Rotating before bounding: seven Pauli strings on five qubits

Each site has a spin ½ with Pauli matrices X, Y, Z, and a string is a product of these. Enclose the lowest eigenvalue E₀ of
  (a) H = Y₂ − 4X₂X₃ + 2X₂Z₄ − Z₃Z₅ − Y₄Z₅ − 4X₁X₂Z₄ + 3Z₂X₃Z₅
  (b) H = −Y₂ − X₂X₃ + X₂Z₄ − Z₃Z₅ + Y₄Z₅ + X₁X₂Z₄ + Z₂X₃Z₅
  (c) H = 3Y₂ + 3X₂X₃ − 2X₂Z₄ − Z₃Z₅ − Y₄Z₅ + 2X₁X₂Z₄ + Z₂X₃Z₅

Bounds, including intermediate ones, are rounded outwards (lower ones down, upper ones up). Percentages come from the rounded numbers as printed.

(a) A sum Σ aP of mutually anticommuting strings squares to Σ a², so it is at least −√(Σ a²). Splitting the terms into such groups,
  Y₂ + 2X₂Z₄ ≥ −√(1 + 4) = −√5
  −4X₂X₃ + 3Z₂X₃Z₅ − Z₃Z₅ ≥ −√(16 + 9 + 1) = −√26
  −4X₁X₂Z₄ − Y₄Z₅ ≥ −√(16 + 1) = −√17
and E₀ ≥ −√5 − √17 − √26 ≥ −11.4582.

A unitary U = exp(iθG/2) keeps the spectrum but changes this bound, so G and θ can be chosen to improve it. A string P that anticommutes with G becomes U†PU = cP + i·sPG, where c = cos θ and s = sin θ. G = X₁Y₂X₃Z₄Z₅ with c = 0.6, s = 0.8 sends
  −4X₂X₃ → −2.4X₂X₃ + 3.2X₁Z₂Z₄Z₅, 2X₂Z₄ → 1.2X₂Z₄ − 1.6X₁Z₂X₃Z₅, −Z₃Z₅ → −0.6Z₃Z₅ + 0.8X₁Y₂Y₃Z₄, −Y₄Z₅ → −0.6Y₄Z₅ + 0.8X₁Y₂X₃X₄, −4X₁X₂Z₄ → −2.4X₁X₂Z₄ + 3.2Z₂X₃Z₅, 3Z₂X₃Z₅ → 1.8Z₂X₃Z₅ + 2.4X₁X₂Z₄
and gives H′ = Y₂ − 2.4X₂X₃ + 3.2X₁Z₂Z₄Z₅ + 1.2X₂Z₄ − 1.6X₁Z₂X₃Z₅ − 0.6Z₃Z₅ + 0.8X₁Y₂Y₃Z₄ − 0.6Y₄Z₅ + 0.8X₁Y₂X₃X₄ + 5Z₂X₃Z₅.

Grouping again,
  Y₂ − 2.4X₂X₃ + 5Z₂X₃Z₅ ≥ −5.636
  0.8X₁Y₂X₃X₄ − 1.6X₁Z₂X₃Z₅ − 0.6Z₃Z₅ ≥ −1.887
  1.2X₂Z₄ + 0.8X₁Y₂Y₃Z₄ + 3.2X₁Z₂Z₄Z₅ − 0.6Y₄Z₅ ≥ −3.561
so E₀ ≥ −11.084.

For an upper bound, use the original H and take these blocks side by side (unnormalized, with Z = 1 on ↑):
  |↑⟩ − |↓⟩ on site 1, with ⟨X₁⟩ = −1
  4|↑↓⟩ + 3|↓↓⟩ on sites 2 and 4, with ⟨X₂⟩ = 24/25, ⟨Y₂⟩ = ⟨Y₄⟩ = 0, ⟨Z₂⟩ = 7/25, ⟨X₂Z₄⟩ = −24/25
  4|↑↓⟩ + 5|↓↓⟩ on sites 3 and 5, with ⟨X₃⟩ = 40/41, ⟨Z₅⟩ = −1, ⟨X₃Z₅⟩ = −40/41, ⟨Z₃Z₅⟩ = 9/41
A term's mean is the product of its parts' means in the blocks. This gives ⟨H⟩ = −4·(24/25)·(40/41) + 2·(−24/25) − 9/41 − 4·(−1)·(−24/25) + 3·(7/25)·(−40/41) ≤ −10.5453.

Hence −11.084 ≤ E₀ ≤ −10.5453, a gap of 5.1% of the trial energy's depth below the spectrum's mean (at 0). Numerically (uncertified) E₀ ≈ −10.7442, so the lower bound has 63% of the slack.

(b) Grouping the terms,
  −Y₂ + X₂Z₄ ≥ −√(1 + 1) = −√2
  −X₂X₃ + Z₂X₃Z₅ − Z₃Z₅ ≥ −√(1 + 1 + 1) = −√3
  X₁X₂Z₄ + Y₄Z₅ ≥ −√(1 + 1) = −√2
and E₀ ≥ −2√2 − √3 ≥ −4.5605.

G = Z₂X₃ with c = 0.6, s = −0.8 sends
  −Y₂ → −0.6Y₂ − 0.8X₂X₃, −X₂X₃ → −0.6X₂X₃ + 0.8Y₂, X₂Z₄ → 0.6X₂Z₄ − 0.8Y₂X₃Z₄, −Z₃Z₅ → −0.6Z₃Z₅ − 0.8Z₂Y₃Z₅, X₁X₂Z₄ → 0.6X₁X₂Z₄ − 0.8X₁Y₂X₃Z₄
and gives H′ = 0.2Y₂ − 1.4X₂X₃ + 0.6X₂Z₄ − 0.8Y₂X₃Z₄ − 0.6Z₃Z₅ − 0.8Z₂Y₃Z₅ + Y₄Z₅ + 0.6X₁X₂Z₄ − 0.8X₁Y₂X₃Z₄ + Z₂X₃Z₅.

Grouping again,
  0.2Y₂ + 0.6X₂Z₄ − 0.8Z₂Y₃Z₅ ≥ −1.02
  −1.4X₂X₃ − 0.8Y₂X₃Z₄ + Z₂X₃Z₅ − 0.6Z₃Z₅ ≥ −1.99
  0.6X₁X₂Z₄ − 0.8X₁Y₂X₃Z₄ + Y₄Z₅ ≥ −1.415
so E₀ ≥ −4.425.

For an upper bound, use the original H and take these blocks side by side:
  |↑⟩ + |↓⟩ on site 1, with ⟨X₁⟩ = 1
  (2 − i)|↑↑↑⟩ + (3 + i)|↑↑↓⟩ + (−5 − 5i)|↑↓↑⟩ + 7|↑↓↓⟩ + (−3 − i)|↓↑↑⟩ + (1 − i)|↓↑↓⟩ + 7|↓↓↑⟩ + (5 + 5i)|↓↓↓⟩ on sites 2, 3 and 4, with ⟨Y₂⟩ = ⟨X₂X₃⟩ = 122/225, ⟨Z₃⟩ = −19/25, ⟨Y₄⟩ = 158/225, ⟨X₂Z₄⟩ = −154/225, ⟨Z₂X₃⟩ = 74/225
  |↓⟩ on site 5, with ⟨Z₅⟩ = −1
This gives ⟨H⟩ = −122/225 − 122/225 − 154/225 − (−19/25)·(−1) + (158/225)·(−1) − 154/225 + (74/225)·(−1) = −191/45 ≤ −4.2444.

Hence −4.425 ≤ E₀ ≤ −4.2444, a gap of 4.3% of the trial energy's depth below the spectrum's mean (at 0). Numerically E₀ ≈ −4.2761, so the lower bound has 82% of the slack.

(c) Grouping the terms,
  3Y₂ − 2X₂Z₄ + Z₂X₃Z₅ ≥ −√(9 + 4 + 1) = −√14
  3X₂X₃ − Z₃Z₅ ≥ −√(9 + 1) = −√10
  2X₁X₂Z₄ − Y₄Z₅ ≥ −√(4 + 1) = −√5
and E₀ ≥ −√5 − √10 − √14 ≥ −9.1401.

G = Z₂X₃ with c = 0.6, s = −0.8 sends
  3Y₂ → 1.8Y₂ + 2.4X₂X₃, 3X₂X₃ → 1.8X₂X₃ − 2.4Y₂, −2X₂Z₄ → −1.2X₂Z₄ + 1.6Y₂X₃Z₄, −Z₃Z₅ → −0.6Z₃Z₅ − 0.8Z₂Y₃Z₅, 2X₁X₂Z₄ → 1.2X₁X₂Z₄ − 1.6X₁Y₂X₃Z₄
and gives H′ = −0.6Y₂ + 4.2X₂X₃ − 1.2X₂Z₄ + 1.6Y₂X₃Z₄ − 0.6Z₃Z₅ − 0.8Z₂Y₃Z₅ − Y₄Z₅ + 1.2X₁X₂Z₄ − 1.6X₁Y₂X₃Z₄ + Z₂X₃Z₅.

Grouping again,
  −0.6Y₂ − 1.2X₂Z₄ − 0.8Z₂Y₃Z₅ ≥ −1.563
  4.2X₂X₃ + 1.6Y₂X₃Z₄ + Z₂X₃Z₅ − 0.6Z₃Z₅ ≥ −4.644
  1.2X₁X₂Z₄ − 1.6X₁Y₂X₃Z₄ − Y₄Z₅ ≥ −2.237
so E₀ ≥ −8.444.

For an upper bound, use the original H and take these blocks side by side:
  |↑⟩ − |↓⟩ on site 1, with ⟨X₁⟩ = −1
  (3 + i)|↑↑↑⟩ + (−4 − i)|↑↑↓⟩ + (−5 − 4i)|↑↓↑⟩ − 7|↑↓↓⟩ + (4 + i)|↓↑↑⟩ + (3 + i)|↓↑↓⟩ − 7|↓↓↑⟩ + (5 + 4i)|↓↓↓⟩ on sites 2, 3 and 4, with ⟨Y₂⟩ = −58/117, ⟨Z₃⟩ = −7/13, ⟨Y₄⟩ = −6/13, ⟨X₂X₃⟩ = −10/13, ⟨X₂Z₄⟩ = 32/39, ⟨Z₂X₃⟩ = 2/13
  |↓⟩ on site 5, with ⟨Z₅⟩ = −1
This gives ⟨H⟩ = 3·(−58/117) + 3·(−10/13) − 2·(32/39) − (−7/13)·(−1) − (−6/13)·(−1) + 2·(−1)·(32/39) + (2/13)·(−1) = −107/13 ≤ −8.2307.

Hence −8.444 ≤ E₀ ≤ −8.2307, a gap of 2.6% of the trial energy's depth below the spectrum's mean (at 0). Numerically E₀ ≈ −8.2391, so the lower bound has 96% of the slack.